The one-dimensional soft-Coulomb model of [He–He–H]²⁺

Three electrons on a continuous line repel by w(r) = 1/√(r² + 1), in atomic units. Fixed nuclei of charges 2, 2 and 1 at x = −3, 1 and 3 attract each with v(x) = −2/√((x + 3)² + 1) − 2/√((x − 1)² + 1) − 1/√((x − 3)² + 1). E is the lowest doublet, and E′ the lowest quartet. Nuclear repulsion is not included.

Bounds, including those on v, orbital energies and Onsager's cost, are rounded outwards (lower ones down, upper ones up). Gaps and the percentage recovered come from the printed numbers.

Cutting the line at ±11 with Neumann conditions can only lower E, and v ≥ −0.486 outside. With one, two or three electrons out there, their repulsion dropped and the rest bounded as below, the energy is at least −4.415 − 0.486 = −4.901, −2.484 − 2 × 0.486 = −3.456 or −3 × 0.486 = −1.458. So a lower bound for |x| < 11 holds on the whole line, up to −4.901.

At the nuclei, v(−3) = −2 − 2/√17 − 1/√37 = −2.649, v(1) = −2/√17 − 2 − 1/√5 = −2.932 and v(3) = −2/√37 − 2/√5 − 1 = −2.223. Inside the cuts, orbitals 1 to 5 have energies of at least −2.484, −2.181, −1.840, −1.478, −1.152. Dropping w gives E ≥ −2 × 2.484 − 2.181 = −7.149.

Onsager: w is positive definite, so the three electrons with countercharges 1, 1.2 and 0.5 at −3, 1 and 3 have energy ≥ 0, self-terms included. In place of their repulsion, v becomes −1/√((x + 3)² + 1) − 0.8/√((x − 1)² + 1) − 0.5/√((x − 3)² + 1), at a cost of ½(3 + 1² + 1.2² + 0.5²)w(0) + 0.6w(2) + 1.2w(4) + 0.5w(6) ≤ 3.487. The new levels inside the cuts give E ≥ −2 × 1.052 − 0.936 − 3.487 = −6.527, recovering 51% of w's effect (about 1.23).

A preliminary trial state gives E ≤ −5.91. Bazley's inequality w ≥ P[P(w + c)⁻¹P]⁻¹P − c holds for any projection P and shift c > 0. If P keeps the orbital products with energy under the cutoff −5.91 + 3c, all others stay at or above −5.91, and a finite matrix gives the bound. Projected singly, the pairs in the orbitals (1,1,2), even or odd under exchange, would trade means for harmonic means:
pair | number | ⟨w⟩ | 1/⟨1/(w + 0.1)⟩ − 0.1
(1,1) even | 1 | 0.721 | 0.648
(1,2) odd | 1.5 | 0.314 − 0.030 ≈ 0.284 | 0.261
(1,2) even | 0.5 | 0.314 + 0.030 ≈ 0.344 | 0.287
First order is about −7.149 + 0.721 + 1.5 × 0.284 + 0.5 × 0.344 ≈ −5.830. The cutoff −5.61 keeps 19 doublets and gives −5.928. The best trial state's main configurations in the first eight orbitals have these uncertified weights.
orbitals | energy | in that matrix's lowest state | in the best trial state
(1,1,2) | −2 × 2.484 − 2.181 = −7.149 | 0.9039 | 0.8951
(1,2,3) | −2.484 − 2.181 − 1.840 = −6.505 | 0.0297 | 0.0312
(1,1,3) | −2 × 2.484 − 1.840 = −6.808 | 0.0283 | 0.0270
(1,1,4) | −2 × 2.484 − 1.478 = −6.446 | 0.0181 | 0.0185
(1,2,4) | −2.484 − 2.181 − 1.478 = −6.143 | 0.0088 | 0.0118
(2,3,3) | −2.181 − 2 × 1.840 = −5.861 | 0.0054 | 0.0073
(1,2,5) | −2.484 − 2.181 − 1.152 = −5.817 | 0.0019 | 0.0025
all others | – | 0.0039 | 0.0066

Rayleigh–Ritz with walls at ±11 gives upper bounds, and gaps are relative to w's effect, 1.23.
c | cutoff | Neumann states | lower | upper | gap | time
0.1 | −5.61 | 19 | −5.928 | −5.909 | 1.5% | 30 ms
0.3 | −5.01 | 51 | −5.9197 | −5.9127 | 0.57% | 30 ms
0.7 | −3.81 | 183 | −5.9162 | −5.9144 | 0.15% | 50 ms
1.5 | −1.41 | 927 | −5.91518 | −5.91491 | 0.022% | 0.42 s
So −5.91518 ≤ E ≤ −5.91491. The trial state has ⟨Σw⟩ ≈ 1.16 and largest natural occupations 1.971, 1.000, 0.027, 0.002, with 1.02, 1.46 and 0.52 electrons nearest to x = −3, 1 and 3.

The same method encloses the other state.
state | bound without w (inside the cuts) | main orbitals and weight | lower | upper | minus E
lowest quartet | −6.505 | (1,2,3), 93% | −5.539445 | −5.539367 | [0.375465, 0.375813]

Moving the three nuclei gives:
spacings | nuclear repulsion | that plus E | E′ − E
3, 1 | 2w(1) + 4w(3) + 2w(4) = 3.1642 | [−3.52036, −3.51996] | [0.63273, 0.63355]
3.5, 1.5 | 2w(1.5) + 4w(3.5) + 2w(5) = 2.6005 | [−3.67174, −3.67079] | [0.48642, 0.48767]
4, 2 | 2w(2) + 4w(4) + 2w(6) = 2.193368 | [−3.72182, −3.72154] | [0.375465, 0.375813]
4.5, 2.5 | 2w(2.5) + 4w(4.5) + 2w(7) = 1.8933 | [−3.72535, −3.72464] | [0.29472, 0.29557]
5.5, 3.5 | 2w(3.5) + 4w(5.5) + 2w(9) = 1.4858 | [−3.6962, −3.6944] | [0.20017, 0.20205]
So along this path the total has a local minimum between (4, 2) and (5.5, 3.5).